Is there a gap in a qubit chain with the moves 001 ↔ 010 and 011 ↔ 101?

Each site of an infinite chain has the states |0⟩, |1⟩, and H = Σhᵢ, where hᵢ acts on 3 consecutive sites as P₁ + P₂ + 2P₃, with orthogonal projectors on
P₁: |001⟩ − |010⟩
P₂: 2|011⟩ − |101⟩
P₃: the span of |100⟩, |110⟩, |111⟩
Bound Δ, the infimum of the positive spectrum over all finite defects and domain walls between zero-energy states.

All bounds are rounded outwards (lower ones down, upper ones up). The percentage width comes from the printed bounds, as does the percentage after “at least”, which is rounded down.

The moves conserve the count N(1). Up to period 3, the repeating pattern on which no term acts is 0.

Upper bounds. H maps a finite defect in such patterns only to other shapes and positions of it, and any positive level among these is at least Δ (z is the Bloch phase per step, tried at ±1). A search of hundreds of defects for low levels gave this example:
- …000 1 000… only hops, in steps of 1. On it 2H = 6 − z − z⁻¹. At z = 1 this is 2.

On 4 sites, h₁+h₂ splits the strings on which it acts into connected classes:
0001 0010 0100: [[1,−1,0], [−1,2,−1], [0,−1,5]]/2, characteristic polynomial 4x³ − 16x² + 15x − 2, eigenvalues 0.159, 1.18, 2.66
0011 0101: [[13,−9], [−9,7]]/10, characteristic polynomial 10x² − 20x + 1, eigenvalues (10 − 3√10)/10, (10 + 3√10)/10
0110 1001 1010: [[28,0,−4], [0,25,−5], [−4,−5,7]]/10, characteristic polynomial 10x³ − 60x² + 103x − 38, eigenvalues 0.505, 2.59, 2.90
0111 1011 1101: [[14,−2,0], [−2,5,−2], [0,−2,11]]/5, characteristic polynomial 25x³ − 150x² + 271x − 134, eigenvalues 0.805, 2.30, 2.90
1000: 2
1100 (and 2 more with this spectrum): 4

On 5 sites, h₁+h₂+h₃ has these lowest classes:
00001 00010 00100 01000: [[1,−1,0,0], [−1,2,−1,0], [0,−1,6,−1], [0,0,−1,5]]/2, characteristic polynomial 2x⁴ − 14x³ + 31x² − 23x + 3, eigenvalues 0.164, 1.20, 2.25, 3.39
00011 00101 00110 01001 01010: [[13,−9,0,0,0], [−9,12,0,−5,0], [0,0,33,0,−9], [0,−5,0,30,−5], [0,0,−9,−5,12]]/10, characteristic polynomial 400x⁵ − 4000x⁴ + 14260x³ − 21520x² + 12645x − 2178, eigenvalues 0.290, 0.777, 2.05, 3.19, …
00111 01011 01101 10011 10101: [[33,−9,0,0,0], [−9,15,−4,0,0], [0,−4,30,0,−4], [0,0,0,33,−9], [0,0,−4,−9,9]]/10, eigenvalues 0.535, 1.07, 3.06, 3.62, …
01100 10001 10010 10100: [[48,0,0,−4], [0,25,−5,0], [0,−5,30,−5], [−4,0,−5,27]]/10, characteristic polynomial 20x⁴ − 260x³ + 1221x² − 2459x + 1796, eigenvalues 2.04, 2.57, 3.51, 4.88
01110 10110 11001 11010: [[48,−4,0,0], [−4,30,0,−4], [0,0,45,−5], [0,−4,−5,27]]/10, characteristic polynomial 50x⁴ − 750x³ + 4107x² − 9693x + 8300, eigenvalues 2.32, 3.15, 4.63, 4.89
10000: 2

A short certificate, checked exactly, is M = 0.76{h₁,h₂} + 0.15{h₂,h₃} + 0.09{h₃,h₄} + 0.73{h₁,h₃} + 0.27{h₂,h₄} + {h₁,h₄} + ΣᵢΣ_P aᵢ(P) g(P) Pᵢ ≥ 0, where h = Σg(P) P:
projector | g | a₁, a₂, a₃, a₄ | g − Σa
P₁ | 1 | −0.23, 0.05, 0.07, 0.07 | 1.04
P₂ | 1 | −1.4, −1.8, 1.1, 2.06 | 1.04
P₃ | 2 | 0.01, 0.36, 0.44, 0.15 | 1.04
The anticommutators have total weight 1 at each distance up to 3, as in H², and farther terms commute and have products ≥ 0. So the translates of M add up to at most H² − 1.04H, and Δ ≥ 1.04.

Lower bounds. Let εₘ be the least nonzero level of m consecutive terms with open ends. Terms more than 2 apart commute, so their products are ≥ 0, and ‖h‖ ≤ 2. Squaring the block and adding its translates, as Knabe did, then gives Δ ≥ (mεₘ − 2² × 2)/(m − 2), which no length below makes positive. More flexibly, a semidefinite program makes Σᵢⱼhᵢhⱼ/(m − |i − j|) − γΣhᵢ/m + Y⊗1 − 1⊗Y ≥ 0 on the block, where Y acts on the excited states of m − 1 terms, within each class of strings that they connect. Over all translates Y cancels and only distant products are missing, so H² ≥ γH and Δ ≥ γ.
m | largest matrix | εₘ ≥ | in the class of | unknowns in Y | γ | seconds
3 | 5 | 0.1641 | 00001 | 25 | 0.717 | 0.04
4 | 9 | 0.1642 | 000001 | 75 | 1.69 | 0.06
5 | 14 | 0.1642 | 0000001 | 231 | 1.99999 | 0.09
6 | 28 | 0.1642 | 00000001 | – | not run | 0.02
7 | 48 | 0.1642 | 000000001 | – | not run | 0.03
8 | 90 | 0.1642 | 0000000001 | – | not run | 0.06
9 | 165 | 0.1642 | 00000000001 | – | not run | 0.1

What mattered at m = 5. Each version of that inequality is limited by a worst block state (uncertified), whose products at distance 0, 1, … add up to about the best γ, in units of its energy. With Y = 0 it has ≈0, <1, 2, 63, 35% of its energy on successive terms, whereas Y forces equal shares.
version | % of its energy in the leading parts of h | products by distance | γ
Y = 0 | P₁: 87, P₃: 13 | 1.127, −1.326, 0.165, ≈0, ≈0 | none
no products beyond distance 2 | P₃: 46, P₁: 46, P₂: 8 | 1.466, −0.261, −0.484 | 0.721
full | P₃: 100 | 2.000, ≈0, ≈0, ≈0, ≈0 | 1.99999

So 1.99999 ≤ Δ ≤ 2, a width of under 0.001% of the upper bound. The level ε₉ ≤ 0.1643, with ≈0, ≈0, ≈0, ≈0, ≈0, <1, 2, 63, 35% of its energy on successive terms, lies at least 91% below Δ: the ends put it inside the bulk gap.